Is there a complete gap above band 1 of a square lattice with plane group p4?

An atom in the infinite continuum has H = −∇² + V with

V = 2.5 (cos x + cos y) + [cos(3x + y) + cos(x − 3y)].

Lengths are in units of a/2π and energies of (2πħ/a)²/2m, for a square of side a. Reciprocal vectors G = (h, j) have integer entries, and |G|² = h² + j². Bound Δ = min E₂(k) − max E₁(k), over the whole Brillouin zone of the primitive cell.

Bounds are rounded outwards (lower ones down, upper ones up), and squared distances are rounded up. Percentages and bounds on Δ come from the printed numbers, unless marked “before rounding” or “by slope”.

Term by term V ≥ −(2.5×2 + 1×2) = −7, and subdividing the cell proves V ≥ v = −5.16. Treated as separate oscillators (uncertified), the wells give no gap above band 1, to the digits shown.

well at (in units of π) | per primitive cell | V | curvatures κ | quanta √(2κ) | lowest level
(0.84, 0.67) | 4 | −5.15 | 9.76, 10.4 | 4.42, 4.56 | −0.66
(0, 1) | 2 | −2.00 | 7.50, 12.5 | 3.87, 5.00 | 2.44
(0.27, 0.49) | 4 | 0.33 | 4.24, 8.08 | 2.91, 4.02 | 3.80

Symmetry and time reversal leave 1/4 of the zone, a triangle with corners Γ = (0, 0), M = (1/2, 1/2) and M′ = (1/2, −1/2), where |k|² ≤ 1/2. Plane waves up to a cutoff give upper bounds. On the rest H(k) ≥ d(G) = (|G| − |k|max)² − 5.16. If every d exceeds −1.1, subtracting Σ V|G⟩⟨G|V/(d + 1.1) over them (Schur) gives a lower matrix, whose levels below −1.1 are lower bounds at every k. Where a coarse search puts the edges, the two matrices give:

G² up to | waves | least d | E₁ at M | E₂ at X = (1/2, 0)
2 | 9 | (√4 − 0.707)² − 5.16 ≈ −3.5 | ≤ −2.48, no lower bound | ≤ −0.31, no lower bound
5 | 21 | (√8 − 0.707)² − 5.16 ≈ −0.7 | [−6.91, −2.77] | [−5.20, −1.11]
13 | 45 | (√16 − 0.707)² − 5.16 ≈ 5.7 | [−2.860, −2.818] | [−1.310, −1.271]
29 | 97 | (√32 − 0.707)² − 5.16 ≈ 19.3 | [−2.84054, −2.84043] | [−1.29078, −1.29034]
53 | 177 | (√58 − 0.707)² − 5.16 ≈ 42.6 | [−2.84051, −2.84050] | [−1.29068, −1.29067]

With 177 waves, the symmetry points and corners show that Δ ≤ −1.29 + 2.85 = 1.56:

k | levels for V = 0 | E₁ | E₂
Γ | 0, 1 (×4) | [−2.85, −2.84] | [−1.25, −1.24]
X = (1/2, 0) | 1/4 (×2) | [−2.85, −2.84] | [−1.30, −1.29]
M | 1/2 (×4) | [−2.85, −2.84] | [−1.29, −1.28]

In between, use that H(k) − |k|² is affine in k. Cut the domain into six cells and freeze the lowest state of each centre. Its energy is at least E₁ and convex in k, so the corners prove E₁ ≤ −2.77:

corners | top Ritz value there
Γ, (1/4, 1/4), (1/2, 0) | −2.77, −2.81, −2.77
Γ, (1/2, 0), (1/4, −1/4) | −2.77, −2.77, −2.81
(1/4, −1/4), (1/2, −1/4), M′ | −2.80, −2.82, −2.80
(1/4, −1/4), (1/2, 0), (1/2, −1/4) | −2.80, −2.80, −2.82
(1/4, 1/4), (1/2, 1/4), (1/2, 0) | −2.80, −2.82, −2.80
(1/4, 1/4), M, (1/2, 1/4) | −2.80, −2.80, −2.82

For E₂, cut the domain afresh, and in each cell add to the lower matrix a large multiple of the projector on the centre's lowest state. That has rank one, so the least eigenvalue μ is still at most E₂. For any point c, μ − |k − c|² is concave in k, so its least value at the corners bounds the whole cell. With rounded entries this gives E₂ ≥ −1.41:

corners | μ there | c | squared distance to c | least difference
Γ, (1/4, 1/4), (1/2, 0) | −1.32, −1.30, −1.36 | (0.29, 0) | 0.09, 0.07, 0.05 | −1.41
Γ, (1/2, 0), (1/4, −1/4) | −1.32, −1.36, −1.30 | (0.29, 0) | 0.09, 0.05, 0.07 | −1.41
(1/4, −1/4), (1/2, −1/4), M′ | −1.31, −1.30, −1.33 | (0.4, −0.4) | 0.05, 0.04, 0.02 | −1.36
(1/4, −1/4), (1/2, 0), (1/2, −1/4) | −1.31, −1.31, −1.30 | (0.38, −0.12) | 0.04, 0.03, 0.04 | −1.35
(1/4, 1/4), (1/2, 1/4), (1/2, 0) | −1.31, −1.30, −1.31 | (0.38, 0.12) | 0.04, 0.04, 0.03 | −1.35
(1/4, 1/4), M, (1/2, 1/4) | −1.31, −1.33, −1.30 | (0.4, 0.4) | 0.05, 0.02, 0.04 | −1.36

Conversely, E₁ ≥ −2.8405067 at M and E₂ ≤ −1.2906701 at X = (1/2, 0), so Δ ≤ 1.5498366. The slack is the distance to that, as a share of its size. Now bisect the worst cell repeatedly, each half keeping its parent's bound if that is better. Here the corner values and distances aren't rounded. For comparison, the last column uses only that √(E + 5.16) has slope at most 1 in k, with at least as many cells.

cells | max E₁ ≤ | min E₂ ≥ | Δ ≥ | slack | time | Δ ≥, by slope
1 + 1 | −2.56 | −1.78 | 0.78 | 50% | 24 ms | −2.12
6 + 6 | −2.77 | −1.40 | 1.37 | 12% | 0.1 s | −0.27
24 + 24 | −2.826 | −1.310 | 1.516 | 2.2% | 0.6 s | 0.64
100 + 100 | −2.8387 | −1.2920 | 1.5467 | 0.20% | 2.3 s | 1.10
400 + 400 | −2.8405018 | −1.2906732 | 1.5498286 | 0.00052% | 9.4 s | 1.33

So 1.5498286 ≤ Δ ≤ 1.5498366, and the gap is complete. Before rounding, the cutoff's uncertainty in the two levels behind the upper bound makes up 58% of this interval. Discarding the cells whose bounds rule them out puts the maximum within 0.04 of M and the minimum within 0.12 of X = (1/2, 0), up to symmetry, so the gap is indirect.

The same proof at other depths gives:

V scaled by | max E₁ | min E₂ | Δ
0.25 | [−0.22, −0.21] | [0.32, 0.33] | [0.53, 0.55]
0.5 | [−1.04, −1.03] | [0.01, 0.02] | [1.04, 1.06]
0.75 | [−1.93, −1.91] | [−0.57, −0.55] | [1.34, 1.38]
1 | [−2.8405067, −2.8405018] | [−1.2906732, −1.2906701] | [1.5498286, 1.5498366]